Two-sided bounds on the ionization energies of CaSe

CaSe has a bond of 2.45 Å, with z pointing from Ca to Se. Ĥ is the Coulomb Hamiltonian of 8 electrons (46 more are frozen) in 8 orbitals: 12σ² 13σ² 6π⁴ of Hartree–Fock (RHF) in cc-pVTZ, and the 4 virtual combinations closest to the ANO-RCC-MB space. Its rounded integrals define a finite-basis problem, not the continuum one. Energies are in eV, with totals counted from E(RHF) = −3076.676 Eh. The Fock levels are 12σ −19.66 (85% on Se), 13σ −7.26 (86% on Se), 6π −6.73 (92% on Se), 14σ −0.64 (91% on Ca), 7π 2.05 (92% on Ca) and 15σ 4.93 (82% on Ca). Percentages are uncertified weights of orbitals on atoms and, below, of vectors in excitations i → a of the RHF determinant (only the largest are listed).

ψ is the lowest of 492 ¹A₁ states (in C₂v). Bound the vertical ionization energies I₁ ≤ I₂ ≤ …, counted within each symmetry, to ²B₂ and ²A₁ states of CaSe⁺ in the same orbitals, with trial spaces of up to n + 1 holes and n particles (1h, 2h1p, …) and sharp floors under higher levels. Bounds are rounded outwards. Widths are taken from the printed bounds; other table entries, intermediate steps and diagnostics use unrounded values.

As exceptions, the intervals for I + ε and comparisons between bounds come from the printed numbers. In the tables, the Ritz value θ₁ is an upper bound, and so is rounded up.

A converged Temple bound fixes ψ's energy at −0.5254. Counted from there, Ritz values θ_j are upper bounds on I_j. Let W be the Gram matrix of their residuals, with W₁₁ = σ₁². Let β_m be level m + 1, rounded down after an untimed diagonalization and proved by a Cholesky factorization, so that I_(m+1) ≥ β_m. If θ_m < β_m, the eigenvalues of the m×m matrix θ_j δ_jk − W_jk/√((β_m − θ_j)(β_m − θ_k)) are lower bounds on I₁ to I_m (Lehmann; Temple for m = 1).

²B₂ has 588 states, beginning with 91% 6π hole, 72% 13σ 6π → 14σ, 61% 13σ 6π → 14σ and 65% 6π² → 7π, and β₁ = 11.10, β₂ = 12.03 and β₃ = 12.47. The bare 6π hole has θ = 6.730 + 0.525, and 68% of its variance is from 2h1p terms; its largest part is 28% 13σ 6π → 14σ. At 3h2p, θ₁ = 6.261, θ₂ = 11.266, W₁₁ = 0.4708, W₂₂ = 4.611 and |W₁₂| = 0.3518. Temple gives I₁ ≥ 6.261 − 0.4708/(11.10 − 6.261) ≈ 6.16. For m = 2 the diagonal is 6.261 − 0.4708/5.769 = 6.18 and 11.266 − 4.611/0.764 = 5.23, and the coupling 0.3518/√(5.769×0.764) = 0.168, so I₁ ≥ 5.20 and I₂ ≥ 6.20.
space | size | ms | θ₁ | σ₁ | I₁ ≥ (m = 1) | I₁ ≥ (m = 2) | I₁ ≥ (m = 3) | I₂ without β₁
1h | 1 | 0.6 | 7.26 | 4.09 | 2.89 | – | – | –
2h1p | 17 | 0.8 | 6.31 | 1.32 | 5.94 | – | – | ≤ 12.77
3h2p | 103 | 0.9 | 6.261 | 0.686 | 6.163 | 5.204 | 0.230 | [6.20, 11.27]
4h3p | 294 | 3 | 6.249 | 0.278 | 6.232 | 6.234 | 6.235 | [10.91, 11.11]
5h4p | 485 | 9 | 6.2467 | 0.0487 | 6.2461 | 6.2462 | 6.2462 | [11.0967, 11.1030]
At 3h2p, m = 3 is 62 times looser than Temple.

²A₁ has 616 states, beginning with 92% 13σ hole, 74% 6π² → 14σ, 62% 6π² → 14σ and 84% 13σ 6π → 7π, and β₁ = 11.25, β₂ = 11.75 and β₃ = 13.02. The bare 13σ hole has θ = 7.264 + 0.525, and 72% of its variance is from 2h1p terms; its largest part is 25% 13σ 6π → 7π. At 2h1p, Temple gives I₁ ≥ 6.925 − 1.320²/(11.25 − 6.925) ≈ 6.52.
space | size | ms | θ₁ | σ₁ | I₁ ≥ (m = 1) | I₁ ≥ (m = 2) | I₁ ≥ (m = 3)
1h | 2 | 1 | 7.79 | 3.85 | 3.49 | – | –
2h1p | 22 | 0.9 | 6.93 | 1.32 | 6.52 | – | –
3h2p | 112 | 1 | 6.879 | 0.662 | 6.778 | 2.668 | 6.806
4h3p | 308 | 4 | 6.8676 | 0.246 | 6.8536 | 6.8551 | 6.8576
5h4p | 504 | 11 | 6.8665 | 0.0425 | 6.8660 | 6.8661 | 6.8661
At 4h3p, m = 3 is 1.4 times as tight as Temple. At 3h2p, m = 2 is 42 times looser than Temple.

The best bounds, including those from β, compare with Koopmans' theorem (ε is the Fock level, as rounded) as follows, for the distinct tabulated levels enclosed to within 2 eV:
state | largest part | I | width/I | Koopmans' −ε | I + ε
1 ²B₂ | 91% 6π hole | [6.2462, 6.2467] | 0.0080% | 6.73 | [−0.4838, −0.4833]
1 ²A₁ | 92% 13σ hole | [6.8661, 6.8665] | 0.0058% | 7.26 | [−0.3939, −0.3935]
2 ²B₂ | 72% 13σ 6π → 14σ | [11.10, 11.1030] | 0.027% | – | –